A one-dimensional cluster A₄B with contact forces

The real line holds four bosons A of mass 1 and one particle B of mass 3. H = Σpᵢ²/2mᵢ + Σgᵢⱼδ(xᵢ − xⱼ) over ten pairs (ħ = 1), where g(AA) = 1 and g(AB) = −4. Is A₄B stable, and where is the bottom E of its spectrum?

Decimal bounds, including those on the margin of stability, are rounded outwards (lower ones down, upper ones up). Percentages come from the printed bounds.

A pair of reduced mass μ has the cusp exp(−κ|x|), with κ = −μg: κ(AA) = −1 × 1/2 = −1/2 and κ(AB) = 4 × 3/4 = 3. So AB is bound at −½ × 3 × 4 = −6.

Hall–Post: the internal kinetic energy is the sum of the pairs' relative ones with weights (mᵢ + mⱼ)/7, and each weight divides that pair's energy. Dropping the AA repulsion leaves E ≥ −4 × 6/(4/7) = −42.

Barta: E is at least the least Hψ/ψ of any positive ψ. The product ψ of the ten cusps cancels every δ, and decays in each gap at the rate a = Σκ of the pairs spanning it. With vᵢ = −∂ᵢ ln ψ/mᵢ, the three orderings up to reflection have
ordering | a | v | Hψ/ψ = −Σ½mv² | probability
AAAAB | 3/2, 4, 15/2, 12 | −3/2, −5/2, −7/2, −9/2, 4 | −9/8 − 25/8 − 49/8 − 81/8 − 24 = −89/2 | 2/33
AAABA | 3/2, 4, 15/2, 3/2 | −3/2, −5/2, −7/2, 2, 3/2 | −9/8 − 25/8 − 49/8 − 6 − 9/8 = −35/2 | 16/33
AABAA | 3/2, 4, 4, 3/2 | −3/2, −5/2, 0, 5/2, 3/2 | −9/8 − 25/8 − 25/8 − 9/8 = −17/2 | 5/11
The least value, in AAAAB, proves E ≥ −89/2 = −44.5000. The probabilities go as 1/Πa, halved for AABAA with no separate mirror image, and averaging gives E ≤ −331/22 ≤ −15.0454.

The v need not be a gradient. Squaring ∂ᵢ + mᵢvᵢ proves E ≥ −max Σ½mv² whenever the separation speeds of two neighbours, before and after their exchange, add up to at least −2g: −2 for AA and 8 for AB. The optimum rounds to this, with v reversed and negated in mirror images.
ordering | v | Σ½mv²
AAAAB | −0.3, −1.3, −2.3, −3.3, 2.41 | 17.69215
AAABA | −1.37, −2.37, −3.37, 1.2, 3.49 | 17.6754
AABAA | −2.43, −3.43, 0, 3.43, 2.43 | 17.6698
In AAABA, for instance, AA has 2 × (−1) = −2, AB has 4.57 + 3.43 = 8 with AABAA and BA has 2.29 + 5.71 = 8 with AAAAB. Hence E ≥ −17.69215.

For an upper bound, let the rate in a gap depend freely on the two groups that it separates: a = 2.2 for A–A₃B, 10.1 for B–A₄, 4.8 for A₂–A₂B and 7.5 for AB–A₃.
ordering | probability | v | Σ½mv² | contacts Σga
AAAAB | 0.1090 | −2.2, −2.6, −2.7, −2.6, 101/30 | 29.83 | 2.2 + 4.8 + 7.5 − 40.4 = −25.9
AAABA | 0.5002 | −2.2, −2.6, −2.7, 53/30, 2.2 | 16.55 | 2.2 + 4.8 − 30 − 8.8 = −31.8
AABAA | 0.3908 | −2.2, −2.6, 0, 2.6, 2.2 | 11.60 | 2.2 − 19.2 − 19.2 + 2.2 = −34
The unrounded entries give E ≤ −15.9564, and sums of 3, 8 and 24 such functions, with identical particles told apart and then symmetrized, give −16.3666, −16.4427 and −16.5009 (16 s).

Against E ≤ −16.5009, relative gaps are 155% for Hall–Post, 170% for Barta and 7.1% for the unrounded v, whose bound is −17.6777 (20 ms). Dropping the AA repulsion lowers that to −24.978. Uncertified, the optimum's multipliers (and the trial state) give probability 0.478 (0.499) to AAABA, 0.290 (0.354) to AABAA and 0.232 (0.147) to AAAAB, while ⟨δ⟩ is 0.87 (1.07) for AA and 2.53 (2.47) for AB.

The same bound on the fragments gives thresholds of at least −14.6958 for A + A₃B, at least −10.8583 for A₂ + A₂B, −6 for AB + A₃ and 0 for B + A₄. So A₄B is stable, by at least 1.8051, or about 11% of |E|.